Barta bounds for the 4fφ level of PH¹⁵⁺ at R = 0.8

An electron in ℝ³ has H = −½Δ − 15/r_A − 1/r_B in atomic units, with A and B fixed 0.8 apart. With ξ = (r_A+r_B)/0.8 and η = (r_B−r_A)/0.8, 4fφ is ρ³e^(3iφ)f(ξ)g(η), in cylindrical ρ and φ, where f has no node and g has no node. We enclose its energy E without any integral.

Bounds are rounded outwards (lower ones down, upper ones up). Gaps come from the printed bounds.

The atomic ψ = ρ³e^(3iφ)exp(−(15/4)r_A) has Hψ/ψ = −225/32 − 1/r_B, which has no floor. With both cusps, ρ³e^(3iφ)exp(−(15/4)r_A − (1/4)r_B) has Hψ/ψ = −113/16 − (15/16)cos θ, where AB subtends θ at the electron, so −8 ≤ E ≤ −49/8.

For E = −(25/8)p², 2r_Ar_B(H−E) acts on fg as the sum of
X = −(ξ²−1)∂² − 8ξ∂ + p²(ξ²−1) − 12.8ξ and Y = −(1−η²)∂² + 8η∂ + p²(1−η²) − 11.2η.
X's lowest eigenvalue α and Y's lowest β grow with p and cancel at 4fφ, so α + β ≥ 0 at some p proves E ≥ −(25/8)p². By Barta's inequality they lie within the ranges of Xf/f and Yg/g for positive trial functions.

From below, take p = 1.585, t = (ξ−1)/(ξ+1) in [0,1), and f = (ξ+1)^(0.04) e^(−1.585ξ)h(t). Then Xf/f has the term (3.17×4.04 − 12.8)ξ ≥ 0.0068, and the rest is −0.2868 − 0.1216t − [t(1−t)²h″ + (4 − 8.26t − 2.08t²)h′]/h. Put h = exp(∫v dt) with v = 0.01. That makes the rest
−0.3268 − 0.0391t + 0.021t² − 0.0001t³,
whose turning and end values are −0.3268 at t = 0, −0.3451 at 0.94 and −0.3450 at 1. Adding the ξ term's 0.0068, α ≥ −0.339.
Put g = exp(∫v dη) with v = 1.41 + 0.06η. Then Yg/g = 2.5122 − 11.2η − 2.5122η² − (1−η²)(2.0481 + 0.1692η + 0.0036η²) + 8η(1.41 + 0.06η)
= 0.4641 − 0.0892η + 0.0123η² + 0.1692η³ + 0.0036η⁴,
whose turning and end values are 0.4000 at η = −1, 0.4915 at −0.45, 0.4413 at 0.39 and 0.5600 at 1. So β ≥ 0.400, α + β ≥ 0.061, and E ≥ −(25/8)(1.585)² ≥ −7.851. Here and below, coefficients are shown rounded, but each step and value uses the exact ones.

From above, take p = 1.576, and f = (ξ+1)^(0.06) e^(−1.576ξ)h(t). Then Xf/f has the term (3.152×4.06 − 12.8)ξ ≤ −0.00288, and the rest is −0.4291 − 0.1836t − [t(1−t)²h″ + (4 − 8.184t − 2.12t²)h′]/h. Put h = exp(∫v dt) with v = 0.02. That makes the rest
−0.5091 − 0.0203t + 0.0432t² − 0.0004t³,
whose turning and end values are −0.5091 at t = 0, −0.5115 at 0.24 and −0.4866 at 1. Adding the ξ term's −0.00288, α ≤ −0.489.
Put g = exp(∫v dη) with v = 1.42 + 0.04η. Then Yg/g = 2.4838 − 11.2η − 2.4838η² − (1−η²)(2.0564 + 0.1136η + 0.0016η²) + 8η(1.42 + 0.04η)
= 0.4274 + 0.0464η − 0.1090η² + 0.1136η³ + 0.0016η⁴,
which runs from 0.1600 at η = −1 to 0.4800 at 1. So β ≤ 0.480, α + β ≤ −0.009, and E ≤ −(25/8)(1.576)² ≤ −7.761.

At p = 1.585, α's floor −0.339 becomes −0.41 without the coefficient 0.01. At p = 1.585, β's floor 0.400 becomes −10.72 without the coefficient 1.41 and −0.08 without the coefficient 0.06. Without (ξ+1)^(0.04), Xf/f would fall like −0.12ξ and give no bound.

Tuning p and the polynomials in the two exponents, of the listed degrees in t and η, gives these bounds on E. It starts from a fit to the finite-difference results below. The slack is how far the floors lie under α and β at the true p.
degrees | lower | upper | gap/(−E) | slack under α, β | time
0, 0 | −17.4 | −3.7 | 176% | 0.09, 12 | 2 ms
0, 1 | −8.01 | −7.74 | 3.5% | 0.09, 0.4 | 20 ms
1, 2 | −7.804 | −7.789 | 0.19% | 0.0004, 0.02 | 50 ms
1, 3 | −7.7972 | −7.7926 | 0.059% | 0.0004, 0.002 | 50 ms
2, 4 | −7.796036 | −7.795952 | 0.0011% | 3×10⁻⁵, 0.0001 | 60 ms
3, 6 | −7.79598411 | −7.79598372 | 5.0×10⁻⁶% | <10⁻⁶, <10⁻⁶ | 70 ms

Finite differences, uncertified, give E ≈ −7.79598 and α = −β ≈ −0.4414. At degree 2, the best Yg/g touches its floor at −1.00 (weight 0.07) and 0.38 (weight 0.93), the weights being the Lagrange multipliers of the search for the highest floor. As a distribution these have ⟨η⟩ = 0.28 and ⟨η²⟩ = 0.20, against the true 0.29 and 0.18.